Temple's bound with a proved gap for a 12-site piece of the triangular lattice in the Hubbard model

The sites, with one orbital each, lie on a triangular grid:

         1       2   3
   4   5   6       7   8
 9  10      11  12

The 16 nearest-neighbour bonds are 2–3, 4–5–6, 7–8, 9–10, 11–12, 1–5, 1–6, 2–7, 3–7, 3–8, 4–9, 4–10, 5–10, 6–11 and 7–12. The Hamiltonian is H = −t Σ hᵢⱼ + Σ εᵢnᵢ + U Σ nᵢ↑nᵢ↓, where hᵢⱼ = Σσ (c†ᵢσ cⱼσ + h.c.) hops along a bond. Here t = 1 and U = 8, so energies are in units of t. The site energy εᵢ is 2 on site 12, and 0 elsewhere.

With four electrons and total spin 0, this finite lattice model has 1,716 multiplets, with energies E₀ ≤ E₁ ≤ …. We bound E₀ from both sides, using only products of the Hamiltonian with vectors.

Bounds are rounded outwards: lower ones (including Temple's ρ) down, and upper ones (the mean energies) up. Differences and percentages come from the printed numbers.

Temple's inequality says that a state with mean energy m and variance σ² gives E₀ ≥ m − σ²/(ρ − m), provided that m < ρ ≤ E₁. It follows from ⟨(H − E₀)(H − ρ)⟩ ≥ 0. A Ritz value for E₁ is an upper bound, so it can't serve as ρ. But the repulsion is positive, so no level Eⱼ falls as U grows, and at U = 0 all are known. The one-electron levels are −2.8796, −2.6378, −1.7167, −0.5491, 0, 0.5273, 0.7067, 1, 1.2919, 1.5089, 1.8715 and 2.8768. Listing their occupations from the lowest up, the free singlets begin:

level | occupations | energy
E₀ | 22 | −11.0348
E₁ | 211 | −10.1137
E₂ | 121 | −9.8719
E₃ | 202 | −9.1926
E₄ | 112 | −8.9508
E₅ | 2101 | −8.9461

The free E₁ gives ρ = −10.114, but at U = 8 the best trial state has m = −9.3736303, which is above it. So start from E₃ ≥ −9.193 and raise U in steps, with the start and the steps planned from the numerical low spectrum up to the final U. Eⱼ ≥ x means that at most j levels lie below x, so finding i of them in a window under x leaves at most j − i below the window, there and at all larger U. Residuals verify each value to 10⁻⁴ (0.02 s in all, without the planning).

U | known | eigenvalues found below that | conclusion
1.65 | E₃ ≥ −9.193 | −9.2110 | E₂ ≥ −9.212
4.4 | E₂ ≥ −9.212 | −9.2218 | E₁ ≥ −9.222

So ρ = −9.222 is valid at U = 8, whereas such a chain from E₂ is estimated to end near −9.89. The trial states are Lanczos vectors grown from the free ground singlet, which has Σ⟨nᵢ↑nᵢ↓⟩ = 0.00810 + 2×0.03172 + 0.08377 + 2×0.04083 + 0.07990 + 0.01222 + 0.10972 + 0.00953 + 0.00035 + 0.00037 = 0.44906, and so m ≈ −11.0348 + 8×0.44906. The tridiagonal matrix begins with −7.44, 4.03, 12.97, −0.77, 4.97 on its diagonal and 4.70, 5.08, 7.63, 4.31 beside it. Lehmann's bound is Temple's for the vector of the same Krylov space that makes it highest. Widths are shares of the 1.93 that m gains in all.

Lanczos steps | m ≥ E₀ | σ² | ρ − m | Temple | width | Lehmann | width
0 | −7.442 | 22.1 | −1.780 | no bound | – | no bound | –
1 | −9.125 | 2.93 | −0.097 | no bound | – | no bound | –
2 | −9.2666 | 0.394 | 0.0446 | −18.2 | 463% | −17.3 | 416%
3 | −9.3345 | 0.214 | 0.1125 | −11.24 | 99% | −10.61 | 66%
4 | −9.353 | 0.0924 | 0.131 | −10.06 | 37% | −9.79 | 23%
6 | −9.3675 | 0.0202 | 0.1455 | −9.51 | 7.4% | −9.450 | 4.3%
8 | −9.3712 | 0.00833 | 0.1492 | −9.428 | 2.9% | −9.394 | 1.2%
10 | −9.3724 | 0.00370 | 0.1504 | −9.398 | 1.3% | −9.3803 | 0.41%
12 | −9.3731 | 0.00163 | 0.1511 | −9.384 | 0.56% | −9.3762 | 0.16%
15 | −9.37349 | 0.000682 | 0.15149 | −9.3780 | 0.23% | −9.37449 | 0.052%
20 | −9.3736303 | 0.0000053 | 0.1516303 | −9.373666 | 0.0018% | −9.373655 | 0.0013%

Taking E₀ ≈ −9.3736303, after six steps the upper bound is off by 0.0061 and Temple's by 0.14. The inequality allows the admixed states to sit at ρ, 0.152 above E₀, while their typical excitation energy σ²/(m − E₀) is 0.0202/0.0061 ≈ 3.3. The numerical E₁ ≈ −8.890 in place of ρ would narrow Temple's last bracket by a factor of 3.19. Temple's last bound is −9.373666, and Lehmann's best gives −9.373655 ≤ E₀ ≤ −9.3736303. This singlet is nondegenerate, with the next at least 0.1516303 higher.